Gap of a valence-bond solid of spins 3/2 and 2

An infinite chain repeats the sites A, B, C, D, E, of spins 3/2, 3/2, 2, 2, 2. H = Σhᵢ has P(3) on AB, P(5/2) + 3P(7/2) on BC, P(3) + 3P(4) on CD, P(3) + 3P(4) on DE and P(5/2) + 3P(7/2) on EA, where P(J) projects two neighbours on total spin J. Bound the bulk gap Δ.

All bounds are rounded outwards (lower ones down, upper ones up). The percentage width comes from the printed bounds, as does the percentage after “at least”, which is rounded down.

The ground state Ω has n = 1, 2, 2, 2, 2 spin-½ singlets on AB, BC, CD, DE, EA, which caps J at 2, 3/2, 2, 2, 3/2, and is unique by the AKLT argument. With x = Sᵢ·Sᵢ₊₁:
AB: J = 0, 1, 2, 3 has x = −15/4, −11/4, −3/4, 9/4, so h = (4x + 15)(4x + 11)(4x + 3)/5760
BC, EA: J = 1/2, 3/2, 5/2, 7/2 has x = −9/2, −3, −1/2, 3, so h = −(2x + 9)(x + 3)(x − 10)/210
CD, DE: J = 0, 1, 2, 3, 4 has x = −6, −5, −3, 0, 4, so h = −(x + 6)(x + 5)(x + 3)(x − 7)/630

Upper bounds. The single mode ΣuᵢSᵢᶻΩ is orthogonal to Ω. Sᵢᶻ raises a bond's total spin J by at most 1, so the bond costs K|uᵢ − uᵢ₊₁|², with K the product of the top J's probability, the mean squared matrix element and the first penalty. Correlations are ⟨SᵢᶻSⱼᶻ⟩ = (Sᵢ+1)(Sⱼ+1)/3 times −n/(n+2) for each bond between.
bond | J: probability | squared element | K | −n/(n+2)
AB | 0: 1/6, 1: 5/12, 2: 5/12 | 2 → 3: 7/20 | 7/48 | −1/3
BC | 1/2: 1/2, 3/2: 1/2 | 3/2 → 5/2: 7/10 | 7/20 | −1/2
CD | 0: 1/5, 1: 9/20, 2: 7/20 | 2 → 3: 4/5 | 7/25 | −1/2
DE | 0: 1/5, 1: 9/20, 2: 7/20 | 2 → 3: 4/5 | 7/25 | −1/2
EA | 1/2: 1/2, 3/2: 1/2 | 3/2 → 5/2: 7/10 | 7/20 | −1/2
For uᵢ = (−1)ⁱ a cell has energy 1687/300 and squared norm 1473/47, so Δ ≤ 0.180. Multiplying uᵢ by 2, 2, 1, 3, 1 on A, B, C, D, E changes these to 2639/150 and 4712/47, so Δ ≤ 0.176. Optimizing a plane wave that alters Ω's matrix-product tensors on 1, 2, 3 sites (25, 107, 425 parameters, 0.8 s) gives Δ ≤ 0.176, 0.1464, 0.1449 at a phase per cell of π. On 2 sites, waves with Sᶻ = 0, 1, 2 give 0.1464, 0.1464, 0.417.

On three sites the penalized spins of the two bonds overlap by 6j symbols. The lowest sectors of h₁ + h₂ with several states in which both bonds can be penalized:
sites | total spin | bond spins | overlaps | least nonzero level
ABC | 1 | 3 × 5/2 | [[√2/10]] | 50E² − 100E + 49 = 0, E = (10 − √2)/10
ABC | 2 | 3 × 5/2,7/2 | [[3√21/35,√7/35]] | 175E³ − 875E² + 1195E − 441 = 0, E = 0.6036
ABC | 3 | 3 × 5/2,7/2 | [[9√7/35,√70/35]] | 175E³ − 875E² + 1114E − 252 = 0, E = 0.2873
BCD | 3/2 | 5/2,7/2 × 3 | [[3√21/35], [√7/35]] | 175E³ − 875E² + 1195E − 441 = 0, E = 0.6036
BCD | 5/2 | 5/2,7/2 × 3,4 | [[13√14/70,3√30/70], [3√42/70,√10/70]] | 6125E⁴ − 49000E³ + 129250E² − 119310E + 21168 = 0, E = 0.2298
BCD | 7/2 | 5/2,7/2 × 3,4 | [[2√105/35,4/7], [√70/14,√6/14]] | 245E³ − 1960E² + 4736E − 3231 = 0, E = 1.153
CDE | 1 | 3 × 3 | [[1/5]] | 4/5
CDE | 2 | 3,4 × 3,4 | [[1/2,3√7/70], [3√7/70,1/70]] | (175E² − 605E + 252)(175E² − 795E + 792) = 0, E = 0.4844
CDE | 3 | 3,4 × 3,4 | [[7/10,√21/14], [√21/14,1/14]] | (35E² − 108E + 18)(35E² − 172E + 180) = 0, E = (54 − 3√254)/35
EAB has the same least levels as ABC.
DEA has the same least levels as BCD.
Over all sectors, listed or not, the nonzero levels are at least 0.2873 on ABC and EAB; 0.2297 on BCD and DEA; 0.1767 on CDE. As H² ≥ Σ(hᵢ + hᵢ₊₁)² − Σhᵢ², and h² is at most its largest weight times h, H² ≥ γH holds with γ, set by CD, equal to 0.2297 + 0.1767 − 3, which is not positive.

Lower bounds. Let εₘ be the least nonzero level of m consecutive terms with open ends. Terms more than 1 apart commute, so their products are ≥ 0, and ‖h‖ ≤ 3. Squaring the block and adding its translates, as Knabe did, then gives Δ ≥ (mεₘ − 3)/(m − 1), which no length below makes positive. More flexibly, a semidefinite program makes Σᵢⱼhᵢhⱼ/(m − |i − j|) − γΣhᵢ/m + Y⊗1 − 1⊗Y ≥ 0 on the block, where Y acts on the excited states of m − 1 terms, within each total spin. Over all translates Y cancels and only distant products are missing, so H² ≥ γH and Δ ≥ γ.
m | largest matrix | εₘ ≥ | its total spin and sites | unknowns in Y | γ | seconds
2 | 5 | 0.1767 | 3, CDE | 9 | fails (≈ −0.59) | 0.07
3 | 15 | 0.1777 | 3/2, BCDE | 125 | 0.0381 | 0.4
4 | 52 | 0.1683 | 2, BCDEA | 1737 | 0.1378 | 3
5 | 216 | 0.1694 | 5/2, ABCDEA | – | not run | 0.6

What mattered at m = 4. Each version of that inequality is limited by a worst block state (uncertified), whose products at distance 0, 1, … add up to about the best γ, in units of its energy. With Y = 0 it has 16, 34, 34, 16% of its energy on successive terms, whereas Y forces equal shares, on average over where the block starts.
version | % of its energy in the leading parts of h | products by distance | γ
Y = 0 | CD(3): 34, DE(3): 34, BC(5/2): 15, EA(5/2): 15, the rest: 2 | 1.049, −1.268, 0.157, 0.002 | none
no products beyond distance 1 | CD(3): 26, DE(3): 26, BC(5/2): 16, EA(5/2): 16, the rest: 16 | 1.076, −1.213 | none
full | CD(3): 27, DE(3): 27, BC(5/2): 16, EA(5/2): 16, the rest: 14 | 1.038, −1.036, 0.133, 0.003 | 0.1378

So 0.1378 ≤ Δ ≤ 0.1449, a width of 4.9% of the upper bound. The bound from the best explicit u above is too high by at least 21%.